Three-photon Rabi model with a Kerr term: which of two sectors lies lower

A doublet (σz = ±1, σ₊ = σ₋† = |↑⟩⟨↓|) couples to an untruncated oscillator a. In units of a's quantum,
H = a†a + 0.5σz + 0.1a†²a² + 0.1(a³ + a†³)(σ₊ + σ₋).
E₁ is the lowest energy among the states that H connects to |0,↓⟩ (no quanta), and E₂ the same for |1,↓⟩. Enclose E₂ − E₁.

Bounds are rounded outwards (lower ones down, upper ones up), and pivots are rounded down. Gaps come from the printed numbers.

First sector. a³σ₊ annihilates |0,↓⟩, and a†³σ₊ and a†³σ₋ alternately generate |0,↓⟩, |3,↑⟩, |6,↓⟩, |9,↑⟩, |12,↓⟩, …. In this chain d(n) = ⟨n|H|n⟩ and β(n) = ⟨n−1|H|n⟩², counting sites from 0.
|6j,↓⟩: d(2j) = 6j − 0.5 + 0.1(6j)(6j−1) = 3.6j² + 5.4j − 0.5, β(2j) = 0.01(6j)(6j−1)(6j−2).
|6j+3,↑⟩: d(2j+1) = (6j+3) + 0.5 + 0.1(6j+3)(6j+2) = 3.6j² + 9j + 4.1, β(2j+1) = 0.01(6j+3)(6j+2)(6j+1).
Thus d = −0.5, 4.1, 8.5, 16.7, 24.7, 36.5, 48.1, 63.5, … and β = 0, 0.06, 1.2, 5.04, 13.2, 27.3, 48.96, 79.8, ….

Second sector. a³σ₊ annihilates |1,↓⟩, and a†³σ₊ and a†³σ₋ alternately generate |1,↓⟩, |4,↑⟩, |7,↓⟩, |10,↑⟩, |13,↓⟩, ….
|6j+1,↓⟩: d(2j) = (6j+1) − 0.5 + 0.1(6j+1)(6j) = 3.6j² + 6.6j + 0.5, β(2j) = 0.01(6j+1)(6j)(6j−1).
|6j+4,↑⟩: d(2j+1) = (6j+4) + 0.5 + 0.1(6j+4)(6j+3) = 3.6j² + 10.2j + 5.7, β(2j+1) = 0.01(6j+4)(6j+3)(6j+2).
Thus d = 0.5, 5.7, 10.7, 19.5, 28.1, 40.5, 52.7, 68.7, … and β = 0, 0.24, 2.1, 7.2, 17.16, 33.6, 58.14, 92.4, ….

In the first sector, ψ = (20, −1) has Σψ² = 401 and Σdψ² = −200 + 4.1 = −195.9, and the links subtract 2(20√0.06) ≥ 9.79, so ⟨H⟩ ≤ (−195.9 − 9.79)/401 ≤ −0.512. For any weight q > 0, a link can lower the energy by at most qψ(n)² + (β/q)ψ(n−1)², by a completed square. So H ≥ diag R, with R(n) = d(n) − q(n) − β(n+1)/q(n+1) and q(0) = 0. In the second sector, q(2j) = 0.1(6j+1)(6j) and q(2j+1) = 0.1(6j+4)(6j+3) give
R(2j) = 3.6j² + 6.6j + 0.5 − 0.1(6j+1)(6j) − 0.1(6j+2) = 5.4j + 0.3,
R(2j+1) = 3.6j² + 10.2j + 5.7 − 0.1(6j+4)(6j+3) − 0.1(6j+5) = 5.4j + 4.
Beyond site 3, R(n) ≥ R(4) = 11.1 ≥ x = 0.451, so there the pivots of H − x, eliminated inwards by p(n) = d(n) − x − β(n+1)/p(n+1), are at least q(n). From q(4) = 15.6, rounding down:
p(3): 19.049 − 17.16/15.6 → 17.949
p(2): 10.249 − 7.2/17.949 → 9.847
p(1): 5.249 − 2.1/9.847 → 5.035
p(0): 0.049 − 0.24/5.035 → 0.001
All are positive, so E₂ ≥ 0.451 > −0.512 ≥ E₁.

Conversely, for E₂, ψ = (50, −5, 1) has Σψ² = 2526 and Σdψ² = 1250 + 142.5 + 10.7 = 1403.2, and the links subtract 2(250√0.24 + 5√2.1) ≥ 259.4, so ⟨H⟩ ≤ (1403.2 − 259.4)/2526 ≤ 0.453. For E₁, q(2j) = 0.1(6j)(6j−1) and q(2j+1) = 0.1(6j+3)(6j+2) give
R(2j) = 3.6j² + 5.4j − 0.5 − 0.1(6j)(6j−1) − 0.1(6j+1) = 5.4j − 0.6,
R(2j+1) = 3.6j² + 9j + 4.1 − 0.1(6j+3)(6j+2) − 0.1(6j+4) = 5.4j + 3.1.
Beyond site 3, R(n) ≥ R(4) = 10.2 ≥ x = −0.515, and from q(4) = 13.2:
p(3): 17.215 − 13.2/13.2 → 16.215
p(2): 9.015 − 5.04/16.215 → 8.704
p(1): 4.615 − 1.2/8.704 → 4.477
p(0): 0.015 − 0.06/4.477 → 0.001
Hence 0.963 ≤ E₂ − E₁ ≤ 0.453 + 0.515 = 0.968.

With more digits, and the two gaps' sum relative to the splitting of about 0.966:
last site kept | E₁ | E₂ | both gaps/splitting | decided | time
1 | [−0.5143, −0.5130] | [0.4494, 0.4543] | 0.0064 | yes | 10 ms
2 | [−0.513426, −0.513392] | [0.45224, 0.45241] | 2.1e-4 | yes | 10 ms
3 | [−0.51340628, −0.51340542] | [0.4523279, 0.4523327] | 5.9e-6 | yes | 10 ms
So 0.9657333 ≤ E₂ − E₁ ≤ 0.9657390 from the last row, against 1 without the coupling. The last row's upper states have ⟨a†a⟩ ≈ 0.00925 and ⟨σz⟩ ≈ −0.994, against ⟨a†a⟩ ≈ 1.03 and ⟨σz⟩ ≈ −0.981 (uncertified).

With the couplings scaled by λ:
λ | E₂ − E₁
0.25 | [0.997, 0.998]
0.5 | [0.991, 0.992]
0.75 | [0.981, 0.982]
1 | [0.965, 0.966]
1.25 | [0.945, 0.946]
1.5 | [0.919, 0.920]
2 | [0.843, 0.844]